One electron on the bare nuclei of chloromethane

The 5 nuclei of CH₃Cl are fixed by this idealized Z-matrix, in bohr and degrees:
C1
Cl2 C1 3.35
H3 C1 2.05 Cl2 109
H4 C1 2.05 Cl2 109 H3 120
H5 C1 2.05 Cl2 109 H3 −120
One nonrelativistic electron in ℝ³ has H = −½Δ − Σ Zᵢ/rᵢ in atomic units. We enclose the deepest levels of this ion, CH₃Cl²⁵⁺.

Bounds are rounded outwards (lower ones down, upper ones up). Percentages come from the printed numbers.

Near a nucleus Z, the other 4 attract by Φ + U₁ + U₂ + …, where the multipole Uₗ has the angular mean square (Mₗrˡ)²/(2l+1), so M₁ is the field. Its 1s level should be near e = −Z²/2 − Φ. Distances are shown rounded, but all sums use them unrounded.
Cl2: Φ = 6/3.35 + 3×1/4.46 ≈ 2.464, so e ≈ −146.964. The fields, 0.53 from C1, 0.050 from H3, 0.050 from H4 and 0.050 from H5, combine to M₁ = 0.670; M₂ = 0.184 and M₃ = 0.051.

Cutting space into disjoint balls and their exterior, with Neumann conditions, lowers every level. For a nucleus alone in a ball of radius d, the slopes of hydrogen's regular s and p solutions at Zd give floors, in units of Z²: Cl (d = 0.9) has its first two levels above −0.501×289 and −0.126×289; C (d = 0.8) has no level under −0.509×36; H (d = 0.6) has no level under −2.557. In Cl2's ball the others attract by at most Σ Z/(distance − 0.9) ≈ 6/2.45 + 3×1/3.56, which rounds up to 3.3. The exterior's potential is harmonic, so it is lowest on some ball's surface. For each ball, here are that attraction, the floors under its first two levels, and the floor under the potential on its surface.
ball | others | first | second | surface
C1 | 9.1 | −27.5 | – | −16.6
Cl2 | 3.3 | −148.1 | −39.8 | −22.2
H3 (the worst H) | 9.3 | −11.9 | – | −11.0
So at most one level lies under ρ = −39.8, set by Cl2's second level, and the ground energy is at least −148.1, against −338 for the united atom. The balls tried give no ρ a full hartree above the 1s levels of C, so those aren't enclosed.

With that count, Temple's lower bound lies about σ²/(−39.8 − e) under the energy of a trial function with variance σ². A plain 1s has σ² ≈ M₁²/Z² + 9M₂²/2Z⁴ + 45M₃²/Z⁶. The factor 1 + Σ Uₗ(1/(lZ²) + r/((l+1)Z)), over l ≤ L, cancels those multipoles and gains about 9M₁²/4Z⁴ + 15M₂²/2Z⁶ + 525M₃²/8Z⁸.
Cl2: σ² ≈ 0.670²/289 + 0.184²/18560 + 0.051²/536390 ≈ 0.0016, and with every remainder bounded it is at most 0.0016, costing 0.0016/107 = 1.5×10⁻⁵. Polarizing gains 1.2×10⁻⁵ + 1.1×10⁻⁸ + 2.4×10⁻¹¹, and leaves σ² ≤ 1.9×10⁻⁶, 6.3×10⁻⁹, 1.1×10⁻⁹ for L = 1, 2, 3.

Temple's and Ritz's bounds take 70 ms of interval arithmetic. The table has the level's enclosure without polarization, its widths before rounding as L grows, and the best enclosure.
level | near | L=0 | widths at L=1, 2, 3 | best | width/Φ
1 | Cl2 | [−146.963620, −146.963604] | 2×10⁻⁸, 7×10⁻¹¹, 2×10⁻¹¹ | [−146.963616785, −146.963616784] | 4×10⁻⁸%

To more digits Cl2's e is in [−146.9636047, −146.9636046], so level 1 lies between 1.20×10⁻⁵ and 1.22×10⁻⁵ below it. The balls' −148.1 was 0.77% too low.